Stability against breakup of a biexciton with hole masses 10 and 1 and electron mass 10 in a plane

Four point charges move in a continuous plane, with H = Σ pᵢ²/2mᵢ + Σᵢ<ⱼ qᵢqⱼ/rᵢⱼ and ħ = 1. Particles 1 to 4 have charges +1, −1, −1, +1 and masses 10, 10, 10, 1. E is the bottom of the spectrum, at zero total momentum, with identical particles symmetric in space. Labels such as 12 name groups of particles. Is there a bound state, and by how much?

All bounds are rounded outwards (lower ones down, upper ones up), with T and the required −V rounded up. Percentages come from the printed numbers and, except the first trial function's, are rounded down.

By the HVZ theorem the continuum starts at the lowest breakup into two fragments. A trial energy proves binding only against lower bounds on those. A fragment with no attraction counts as 0, and a pair with attraction −g/r and ν = 1/mᵢ + 1/mⱼ has −2g²/ν. Triples are bounded below by a verified local energy (Barta) or by their pairs. Upper bounds come from Gaussians or from their own breakups. Rounded outwards:
12, 13: g = 1, ν = 0.2, energy −10
24, 34: g = 1, ν = 1.1, energy [−1.8182, −1.8181]
123: [−11.3046, −11.2158], at least 12% below its pair 12
124, 134: [−10.0140, −10.0000], not shown to be below its pair 12
234: [−2.2270, −2.2099], at least 21% below its pair 24

The breakups, up to symmetry, are:
fragments | their charges | energy
12 + 34 | 0, 0 | [−11.8182, −11.8181]
123 + 4 | −1, +1 | [−11.3046, −11.2158]
124 + 3 | +1, −1 | [−10.0140, −10.0000]
234 + 1 | −1, +1 | [−2.2270, −2.2099]
14 + 23 | +2, −2 | 0
The lowest is 12 + 34.

A first trial function is exp(−Σ aᵢⱼrᵢⱼ²), with a₁₂ = a₁₃ = 17, a₂₄ = a₃₄ = 0.63 and the rest zero. Its kinetic energy is Σaν ≈ (2 × 17 × 0.2 + 2 × 0.63 × 1.1) ≈ 8.19. Each ⟨1/r⟩ is √(2π/Ω), where Ω is the pair's resistance in a network of conductances aᵢⱼ: Ω₁₂ = Ω₁₃ = 0.05777, Ω₁₄ = 0.8231, Ω₂₃ = 0.1134, Ω₂₄ = Ω₃₄ = 0.8220. The potential energy is −2 × 10.43 + 2.763 + 7.444 − 2 × 2.765 ≈ −16.18. The total, about −7.99, is 32% short of −11.8182.

Sums of such Gaussians, symmetrized and with every aᵢⱼ locally optimized as a random search adds terms, under a growing cap on their widths, give in ball arithmetic the upper bounds U. Margins are relative, and rounded down.
Gaussians | U | margin below −11.8182 | seconds
1 | −10.02 | −15.3% | 0.02
3 | −12.10 | 2.38% | 0.06
8 | −12.83 | 8.56% | 0.2
20 | −13.0436 | 10.3% | 0.9
60 | −13.0917 | 10.7% | 2.3
200 | −13.0952 | 10.8% | 9.6

U first passes −11.8182 with three Gaussians. The system is bound, by at least 1.27. A separate splitting of H into triples gives E ≥ −14.393, so the binding energy is at most 2.58.

In the last trial state (⟨1/r⟩ is rounded so as to raise the energy, and ⟨r⟩ is uncertified):
pairs | qᵢqⱼ | ⟨1/r⟩ | ⟨r⟩ | ⟨r⟩ of the pair alone
12, 13 | −1 | 14.227 | 0.166 | 0.100
14 | +1 | 3.0575 | 0.572 | –
23 | +1 | 6.0368 | 0.255 | –
24, 34 | −1 | 3.4151 | 0.558 | 0.550
Its potential energy is thus V ≤ −26.189, and its kinetic energy is found to be T ≤ 54.203/m₁ + 29.641/m₂ + 29.641/m₃ + 1.7470/m₄. For other masses the same state, best dilated, gives E ≤ −V²/(4T). That proves binding if it's below each breakup whose fragments don't have opposite charges, since a 1/r tail binds any that do. For example:
change | T | E ≤ | those breakups ≥ | verdict
m₁ × 0.8 | 14.451 | −11.865 | −10.708 (12 + 34) | bound
m₁ × 1.25 | 12.012 | −14.274 | −12.930 (12 + 34) | bound
m₂ × 0.8 | 13.837 | −12.391 | −11.778 (13 + 24) | bound
m₂ × 1.25 | 12.503 | −13.713 | −12.930 (12 + 34) | bound
m₄ × 0.8 | 13.533 | −12.670 | −11.482 (12 + 34) | bound
m₄ × 1.25 | 12.747 | −13.451 | −12.223 (12 + 34) | bound
m₂ and m₃ × 0.8 | 14.578 | −11.761 | −10.667 (12 + 34) | bound
m₂ and m₃ × 1.25 | 11.910 | −14.396 | −12.963 (12 + 34) | bound
At the original masses it's enough that −V ≥ 24.882 > √(4 × 13.096 × 11.8182). The repulsions add up to at most 9.095 and can only raise thresholds, so they could all be 14% stronger.